Extended Bose–Hubbard model on the square lattice with diagonals at fixed chemical potential: moment bootstrap

Each site of the infinite square lattice with diagonals (both diagonals of every square are bonds) holds any number of bosons, n = b†b. A site has 4 side bonds and 4 diagonal bonds.
H = −Σ_side (b_i†b_j + h.c.) − ½ Σ_diagonal (b_i†b_j + h.c.) + 5 Σ_side n_i n_j + (5/2) Σ_diagonal n_i n_j + 20 Σ n_i(n_i − 1) − 36 Σ n_i.
Bound e, the lowest energy per site over all particle numbers.

Bounds and proved ranges are rounded outwards (lower ends down, upper ends up). Gaps come from the rounded bounds.

For a first lower bound, dropping (b_i − b_j)†(b_i − b_j) ≥ 0 and n_i n_j ≥ 0 from every bond leaves 20n(n − 1) − 42n on each site. For n = 0, 1, 2, … this convex function starts 0, −42, −44, −6, 72, so e ≥ −44.

Trial states give the upper bounds −21.100 from a mean-field product with ⟨n⟩ = 0.95 and |⟨b⟩| = 0.36; −21.227 from a product of clusters of 4 sites. A pair gas starts from n = 1 everywhere, with energy −21. Exciting a bond to the normalized first-order correction to its two sites costs Δ = 35 and 75/2, with matrix element τ = 2 and 1 on side and diagonal bonds. Let ψ be the square root of a distribution that excites disjoint bonds with weight y² each, y = 0.056 and 0.026. As ψ ≥ 0 and no off-diagonal element of H is positive, other hops can be dropped, and a bond that is excited with probability w adds at most w(Δ − 2τ/y). The monomer–dimer recursion gives w ≥ 0.003052 and 0.0006565. With 2 and 2 bonds per site that adds at most −0.274, so e ≤ −21.274.

The bootstrap works with the moments of a large periodic lattice's ground state, which stays a ground state when averaged over the space group, complex conjugation and the global phase. Let 1 be a neighbour of site 0 across a side bond and 2 be a neighbour across a diagonal bond, and average over the choices. Then
e = −36⟨n⟩ + 20⟨b†²b²⟩ − 4⟨b₀†b₁⟩ − 2⟨b₀†b₂⟩ + 10⟨n₀n₁⟩ + 5⟨n₀n₂⟩.
Minimizing this under constraints that the ground state obeys gives a lower bound. For any operators O, the matrix ⟨O†O′⟩ is positive (positivity), and ⟨[H, O]⟩ = 0 (stationarity). As no O can lower the energy, the matrix G(O, O′) = ½⟨O†[H, O′] + O′†[H, O]⟩ is positive too (stability). For example,
G(b, b) = 36⟨n⟩ − 40⟨b†²b²⟩ + 4⟨b₀†b₁⟩ + 2⟨b₀†b₂⟩ − 20⟨n₀n₁⟩ − 10⟨n₀n₂⟩
G(b†, b†) = −36 + 74⟨n⟩ + 40⟨b†²b²⟩ − 4⟨b₀†b₁⟩ − 2⟨b₀†b₂⟩ + 20⟨n₀n₁⟩ + 10⟨n₀n₂⟩
G(n, n) = 4⟨b₀†b₁⟩ + 2⟨b₀†b₂⟩
G(b², b²) = 32⟨b†²b²⟩ − 80⟨b†³b³⟩ + 8⟨b₀†²b₀b₁⟩ + 4⟨b₀†²b₀b₂⟩ − 40⟨b₀†²b₁†b₀²b₁⟩ − 20⟨b₀†²b₂†b₀²b₂⟩
G(b†b², b†b²) = −4⟨b†²b²⟩ − 84⟨b†³b³⟩ − 40⟨b†⁴b⁴⟩ + 8⟨b₀†²b₀b₁⟩ + 4⟨b₀†²b₀b₂⟩ − 20⟨b₀†²b₁†b₀²b₁⟩ − 10⟨b₀†²b₂†b₀²b₂⟩ + 4⟨b₀†³b₀²b₁⟩ + 2⟨b₀†³b₀²b₂⟩ − 20⟨b₀†³b₁†b₀³b₁⟩ − 10⟨b₀†³b₂†b₀³b₂⟩
G(b†², b†²) = −64 + 472⟨n⟩ + 448⟨b†²b²⟩ + 80⟨b†³b³⟩ − 16⟨b₀†b₁⟩ − 8⟨b₀†b₂⟩ + 160⟨n₀n₁⟩ + 80⟨n₀n₂⟩ − 8⟨b₀†²b₀b₁⟩ − 4⟨b₀†²b₀b₂⟩ + 40⟨b₀†²b₁†b₀²b₁⟩ + 20⟨b₀†²b₂†b₀²b₂⟩
G(b, b†b²) = −4⟨b†²b²⟩ − 40⟨b†³b³⟩ + 4⟨b₀†²b₀b₁⟩ + 2⟨b₀†²b₀b₂⟩ − 20⟨b₀†²b₁†b₀²b₁⟩ − 10⟨b₀†²b₂†b₀²b₂⟩

The first rung is positivity for the operators 1, b₀², b₀³, and b, b† and n on site 0 and its 8 neighbours. Later rungs add stationarity and stability, which grow with the moments in use, and these groups of operators with their adjoints (not counting any that the first rung has):
hops (16 operators): b_i†b_j, n_j on bonds at site 0
far (32 operators): b within two steps
cubics (82 operators): b_i, n_i b_i, n_i b_j, b_i†b_j² on the hops' bonds
pairs (33 operators): b_i², b_i b_j there
quartics (49 operators): b_i†²b_i², b_i†²b_i b_j, n_i n_j there
integers: ⟨O†(n₀ − m)(n₀ − m − 1)O′⟩ is positive, for m = 0…3 and O of degree 2 or less
Each dual certificate is checked in interval arithmetic. Its residual is controlled by a priori bounds ⟨b†ᵏbᵏ⟩ ≤ 2.1, 2.2, 1.4, 0.41, … for k = 1, 2, …, which follow from G(bᵏ, bᵏ) ≥ 0.

Each row keeps the earlier constraints. Where there was a choice, the first column shows the gap that each candidate would leave, and the best was taken. Gaps to −21.274 are relative to the size of the best trial state's retained hopping energy, which is 0.537.
gap if added | added | moments | largest matrix | e ≥ | gap | seconds (other candidates excluded)
– | first rung | 13 | 10 | −27.001 | 1066% | 0.03
– | stationarity and stability | 46 | 10 | −27.001 | 1066% | 0.02
hops 346%, far 1066%, cubics 181%, pairs 1066%, quartics 1066%, integers 539% | cubics | 147 | 50 | −22.245 | 181% | 0.1
hops 142%, far 168%, pairs 168%, quartics 143%, integers 181% | hops | 315 | 50 | −22.039 | 142% | 0.3
far 132%, pairs 130%, quartics 112%, integers 123% | quartics | 1878 | 75 | −21.878 | 112% | 14
far 105%, pairs 99%, integers 86% | integers | 1878 | 75 | −21.734 | 86% | 11
far 77%, pairs 84% | far | 2707 | 75 | −21.688 | 77% | 36
– | pairs | 2709 | 75 | −21.684 | 76% | 42
The last rung has 114 stationarity equations. Its gap is 209% without stability, 112% without quartics, 99% without cubics, 96% without hops, 90% without integers, 84% without far, 77% without stationarity and 77% without pairs.

Some optimal moments of the first and last rungs follow. They are uncertified, and quantities at an optimum use their unrounded values. Extremizing a moment on the last rung, with the energy held below the best trial state's, proves a range for it. A dash marks a first-rung moment that isn't in e, or a range that wasn't calculated.
moment | first rung | last rung | proved range
⟨n⟩ | 1.00 | 0.92 | 0.82 to 1.01
⟨b†²b²⟩ | 0.000 | 0.042 | 0.013 to 0.078
⟨b₀†b₁⟩ | 1.00 | 0.31 | 0.10 to 0.41
⟨b₀†b₂⟩ | 1.000 | 0.271 | –
⟨n₀n₁⟩ | 1.000 | 0.828 | –
⟨b†³b³⟩ | – | 0.001 | –
At the last optimum, G(b, b†b²)² ≤ G(b, b) G(b†b², b†b²) reads 0.423² ≤ 8.38 × 0.254. The bounds leave open whether the density is exactly 1. In all, −21.684 ≤ e ≤ −21.274. Fitted to the last rung's moments, the operator A ≈ b₀ + 5.91n₀b₀ − 0.75 Σ_side b_j − 0.22 Σ_diagonal b_j + 0.29n₀ Σ_side b_j + 0.11n₀ Σ_diagonal b_j − 0.49 Σ_side n_j b_j + 0.23 Σ_diagonal n_j b_j has ⟨A†A⟩ = 0.030 before rounding, against 0.92 for its first term alone, so its square is a nearly tight constraint.

With stationarity, stability, cubics, hops and quartics added, at other chemical potentials:
coefficient of Σ n | e ≥ | trial state's e | ⟨n⟩
−16 | −6.94 | −6.29 | 0.41 to 0.66
−26 | −13.47 | −12.73 | 0.60 to 0.88
−46 | −31.56 | −31.27 | 0.940 to 1.035
−56 | −41.64 | −41.27 | 0.97 to 1.17